Four pairs in 14 levels of a triaxial oscillator, with a separable coupling

A grain has 14 twofold levels at ε₁, …, ε₁₄ = 0, 1.9, 4.2, 4.8, 5.3, 7.2, 7.7, 9.6, 10.1, 10.6, 11.1, 11.9, 12.5, 13. With b_i† creating a pair in level i and n_i = b_i†b_i = 0 or 1, H = Σ 2ε_i n_i − Σ G_ij b_i†b_j, where G_ij = 2·ij/196. Bound the lowest energy E of 8 electrons that are all paired (1,001 states).

Bounds are rounded outwards (lower ones down, upper ones up). Gaps come from the printed numbers.

The best single filling of four levels gives E ≤ 21.8 − 15/49 ≤ 21.494. Second-order perturbation theory lowers that by 0.204²/0.908 + 0.571²/14.6 + 0.531²/13.8 + 0.490²/12.9 + … (40 terms) ≈ 0.310, to 21.184, which the bounds below show to be over E. ⟨H⟩ is linear in the positive matrix P_ij = ⟨b_i†b_j⟩ of trace 4, and a single pair's energies are ≥ −0.03, 3.69, 7.70, 8.93, …, so E ≥ 4·(−0.03) = −0.12. Yang's cap of 4·11/14 = 22/7 on P's eigenvalues gives E ≥ (22/7)·(−0.03) + (6/7)·3.69 ≥ 3.06.

Projected BCS gives E ≤ 19.896 and diagonalization gives E ≤ 19.880, a gain of 1.614 on the single filling, and gaps are shares of that. Minimizing ⟨H⟩ under more and more conditions that every state obeys (⪰ 0 marks a Gram matrix) gives lower bounds:
(1) P ⪰ 0, ⟨n_i⟩ ≤ 1 and Σ⟨n_i⟩ = 4 (105 moments, 40 ms): E ≥ 17.336, gap 158%. This optimum has |P(1,2)| = 1.00, above √((1 − ⟨n₁⟩)(1 − ⟨n₂⟩)) = √((1 − 1.00)(1 − 1.00)), which (2) forbids.
(2) Holes, ⟨b_i b_j†⟩ ⪰ 0 (105 moments, 50 ms): E ≥ 19.227, gap 40%.
(3) Positive density matrices for all 91 sets of two levels (196 moments, 0.3 s): E ≥ 19.227, no gain to these digits.
(4) ⟨n_i n_j⟩ ⪰ 0 and Σ_j ⟨n_i n_j⟩ = 4⟨n_i⟩ (196 moments, 0.3 s): E ≥ 19.839, gap 2.5%.
(5) The 28 matrices ⟨m b_i†b_j + (1 − m) b_j b_i†⟩ ⪰ 0, with m = n_k or 1 − n_k and i, j ≠ k (196 moments, 0.4 s): E ≥ 19.839, no gain to these digits.
(6) Both halves of (5) separately, with Σ_(k≠i,j) ⟨n_k b_i†b_j⟩ = 3 P_ij for i ≠ j (1,288 moments, 2 s): E ≥ 19.850, gap 1.9%.
At (5), dropping (2) gives 19.822, (3) gives 19.271 and (4) gives 19.591.

Some of the moments at some of these optima (uncertified), beside the trial states':
optimum | (1) | (2) | (4) | (6) | projected BCS | diagonalization
⟨n₁⟩ | 1.00 | 1.00 | 1.00 | 1.00 | 1.00 | 1.00
⟨n₂⟩ | 1.00 | 0.97 | 0.99 | 0.99 | 0.99 | 0.99
⟨n₃⟩ | 0.82 | 0.53 | 0.82 | 0.81 | 0.79 | 0.80
⟨n₄⟩ | 0.34 | 0.46 | 0.50 | 0.51 | 0.51 | 0.51
⟨n₅⟩ | 0.26 | 0.41 | 0.28 | 0.28 | 0.29 | 0.28
⟨n₆⟩ | 0.08 | 0.10 | 0.07 | 0.07 | 0.07 | 0.07
⟨n₇⟩ | 0.09 | 0.10 | 0.07 | 0.07 | 0.07 | 0.07
⟨n₈⟩ | 0.05 | 0.06 | 0.04 | 0.04 | 0.04 | 0.04
⟨n₁₄⟩ | 0.06 | 0.07 | 0.04 | 0.04 | 0.04 | 0.04
P(4,1) | 0.58 | 0.03 | 0.02 | 0.02 | 0.02 | 0.02
P(4,3) | 0.53 | 0.49 | 0.19 | 0.21 | 0.25 | 0.23
P(4,5) | 0.30 | 0.44 | 0.37 | 0.35 | 0.31 | 0.32
P(4,6) | 0.17 | 0.21 | 0.17 | 0.17 | 0.16 | 0.16
P(4,14) | 0.15 | 0.17 | 0.12 | 0.13 | 0.13 | 0.13
P's top eigenvalue | 4.00 | 2.08 | 1.51 | 1.52 | 1.52 | 1.51

So E is 19.850 to 19.880, with the lower bound from step (6), whose own certificate isn't printed. Other sectors are bounded by separate runs of step (6) and of the trial states. With levels 4 and 5 blocked by single electrons (energy 4.8 + 5.3) and three pairs in the rest, the total is 21.853 to 21.854. Breaking that pair changes the energy by 1.973 to 2.004, against 0.5 without interaction. With levels 3 and 5 blocked by single electrons (energy 4.2 + 5.3) and three pairs in the rest, the total is 22.048 to 22.050. Breaking that pair changes the energy by 2.168 to 2.200, against 1.1 without interaction.